Diffusion coefficient of an exclusion process with neighbour-dependent hopping

Each site of an infinite chain is empty (0) or holds a particle (1). Strings of adjacent sites change at these rates:
0100 ⇌ 0010: 10 both ways
0101 ⇌ 0011: 1 both ways
1100 ⇌ 1010: 2 both ways
1101 ⇌ 1011: 10 both ways
In equilibrium the sites are independent, and 0, 1 have probabilities 1/3, 2/3. Particles are conserved, so there is no gap: if nothing else is conserved, hydrodynamics predicts that a wave of small wave number k relaxes at the rate Dk². Bound the Green–Kubo coefficient D.

Bounds are rounded outwards (lower ones down, upper ones up). Percentages come from the printed bounds, and the one after “at least” is rounded down.

The density is 2/3, and the particle number's variance per site is χ = 2/9. By the Varadhan–Spohn formula, Dχ is the infimum of ΣPc(d + δG)². The sum is over the forward moves, of probability P, rate c and particle displacement d, and δG is the change in any weighted count G of local patterns. G = 0 gives Dχ ≤ (2/81)(10) + (4/81) + (4/81)(2) + (8/81)(10) = 112/81, so D ≤ 56/9.

Upper bounds. Let N count a pattern, with * for any site. Scaling one count optimally removes b²/A, where b = ΣPc·d·δG and A = ΣPc·δG². For G = N(1*11) − N(11*1), the flux Pc splits by (d, δG) as (1, −1): 160/2187, (1, 0): 6064/6561, (1, 1): 2128/6561, (1, 2): 400/6561. The best distinct gains from a pattern of up to 4 sites that contains no 0, alone or less its mirror image:
G | b | A | D ≤
N(11) | −4/81 | 4/27 | 6.149
N(1*1) | 4/81 | 556/729 | 6.208
N(111) | −8/243 | 392/729 | 6.214
N(1*11) | 136/729 | 1256/2187 | 5.950
N(11*1) | −136/729 | 136/243 | 5.943
N(1*11) − N(11*1) | 272/729 | 4208/6561 | 5.246
Together, N(1*11) − N(11*1) and N(11) have A = [[4208,144], [144,972]]/6561 and b = (272/729, −4/81). The weights −A⁻¹b = (−468/785, 331/785) remove b·A⁻¹b, and give D ≤ 5.128.

Lower bounds. Take other reversible rates a, of either sign, on the same moves, such that forward minus backward rates in a window equal h(window less its last site) − h(window less its first). Then ΣPa·δG = 0 for every G, and Cauchy–Schwarz gives Dχ ≥ (ΣPad)²/Σ(Pa²/c).
With each rule padded to 4 sites, take a = −1 for 0100→0010, 1 for 0101→0011, 1 for 1100→1010, 3 for 1101→1011. Then h = −[*1*] + 2[*11] − 2[1*1] + 2[11*], where brackets test a pattern. So Dχ ≥ (10/27)²/(67/405), and D ≥ 250/67.
With each rule padded to 6 sites, take a = 2 for 001000→000100, −2 for 101001→100101, 3 for 001010→000110, 5 for 001011→000111, 1 for 101010→100110, 3 for 101011→100111, 3 for 011000→010100, 1 for 011001→010101, 5 for 111000→110100, 3 for 111001→110101, 8 for 011010→010110, 10 for 011011→010111, 10 for 111010→110110, 12 for 111011→110111, and otherwise 0. Then h = 2[**1**] − 2[**1*1] + [**11*] + 4[**111] + 2[*1**1] − 3[*1*1*] − 4[*1*11] + [*11**] + 4[*111*] + 2[1**1*] − 2[1*1**] − 4[11*1*] + 4[111**]. So Dχ ≥ (4/3)²/(1418/729), and D ≥ 4.112.

Optimizing over all patterns, or all such rates, within a window:
sites | independent choices of a | D ≥ | D ≤ | seconds
2 | – | – | 6.149 | <0.01
3 | – | – | 6.149 | <0.01
4 | 2 | 3.734 | 5.127 | <0.01
5 | – | – | 4.944 | 0.01
6 | 4 | 4.115 | 4.814 | 0.03
7 | – | – | 4.762 | 0.2
8 | 10 | 4.410 | 4.733 | 0.8
10 | 32 | 4.533 | – | 1

So 4.533 ≤ D ≤ 4.733, a width of 4.2% of the upper bound. The uncorrelated estimate G = 0 is too high by at least 31%. With the same rates at other densities (a on 8 sites, G on 7):
density | bound from G = 0 | D ≥ | D ≤
2/11 | 7.472 | 6.740 | 6.849
2/5 | 5.920 | 3.738 | 4.191
6/7 | 7.919 | 7.435 | 7.501
18/19 | 9.153 | 9.069 | 9.078